Stark shift of 2,3-dimethylthiophene at 15 kV/cm

Treat 2,3-dimethylthiophene (SMILES Cc1ccsc1C) as a rigid rotor with principal axes a, b and c, ignoring nuclear spin. Its calculated dipole (B3LYP/def2-SVPD) is 1.02 D along the a axis. With no angular momentum about the field, a state is a function of the field's direction n = (x, y, z) in the frame (a, b, c). In GHz, with its rounded rotational constants, a coupling of 0.5034 per D·kV/cm and L = −i n×∇ on the unit sphere,

H = 3.17 L_x² + 2.34 L_y² + 1.37 L_z² − 7.7x.

Bound its lowest eigenvalue E, and how well 15 kV/cm orients the dipole. All claims are about this model, not about experiment.

Bounds, including derived ones and any figure marked "at least", are rounded outwards (lower ones down, upper ones up). Gaps and percentages come from the printed bounds.

The field term alone gives E ≥ −7.7. To use the kinetic energy, take Barta's bound E ≥ min Hψ/ψ with ψ = exp(k·n). The linear part of this local energy is (3.71k_x − 7.7)x, when k_y = k_z = 0, and the rest is −3.17(n×k)_x² − 2.34(n×k)_y² − 1.37(n×k)_z². Cancelling the linear part, with k ≈ (2.08, 0, 0), proves E ≥ −10.08, worse than before. The better choice k = (1.1, 0, 0) has

Hψ/ψ ≈ −3.619x − 1.6577y² − 2.8314z².

Add 2.832(x² + y² + z² − 1), which is zero, and complete the squares:

2.832(x − 0.6389)² + 1.174y² + 0.0006z² − 3.9882.

Done in exact fractions, this gives E ≥ −3.989.

From above, k = (1.4, 0, 0) has |⟨n⟩| = coth 2|k| − 1/(2|k|) = 0.650280, with |k| = 1.40000, and energy (0.650280/1.40000)(1.855·1.4² − 7.7·1.4). Hence E ≤ −3.318.

For a convergent ladder, keep the spherical harmonics up to J, and within the rest replace the field term by its minimum, −7.7. That lowers H and leaves only shell J + 1 coupled; higher shells lie above 1.37(J + 2)(J + 3) − 7.7. At J = 0 the coupled levels solve E = −7.7²/[3(−3.990 − E)], the rest of shell 1 lies at −3.160 and −2.190, and the bound is the least of all these.

J | lower | Ritz (upper) | gap/|E| | time
0 | −6.9 | 0 | 206% | 4 ms
1 | −3.79 | −2.96 | 25% | 5 ms
2 | −3.356 | −3.329 | 0.81% | 6 ms
3 | −3.34756 | −3.34717 | 0.012% | 7 ms
4 | −3.3474764 | −3.3474737 | 8.1×10⁻⁵% | 7 ms
5 | −3.3474760 | −3.3474759 | 3.0×10⁻⁶% | 8 ms

So the exponentials miss E by 19% from below and 0.88% from above, and the ladder passes them at J = 1 and J = 2. Second-order perturbation theory, −(7.7²/3.71)/3 = −5.33, is too low by at least 1.9. Harmonic libration about the field, with quanta 4.593 and 6.003, gives half their sum less 7.7, or −2.402, too high by at least 0.94.

E is concave in the field, and its slope against the relative field is −7.7⟨cos⟩, for the angle between dipole and field. At 14.85 and 15.15 kV/cm it is at least −3.29766 and −3.39744, against at most −3.34747 midway. So (−3.29766 + 3.34747)/0.01 ≤ 7.7⟨cos⟩ ≤ (−3.34747 + 3.39744)/0.01, and for 2,3-dimethylthiophene ⟨cos⟩ lies in [0.6468, 0.6490]. The next eigenvalue of this H, 3.71 above E without a field, lies in [2.912856, 2.912858] by the last row's matrices, which is 6.26033 to 6.26034 above it.

Gaps and ratios use the printed bounds unless stated. Intermediate decimals and uncertified values are each rounded from full precision. The comparisons with E use the table's best bounds, which are tighter than the worked exponentials'.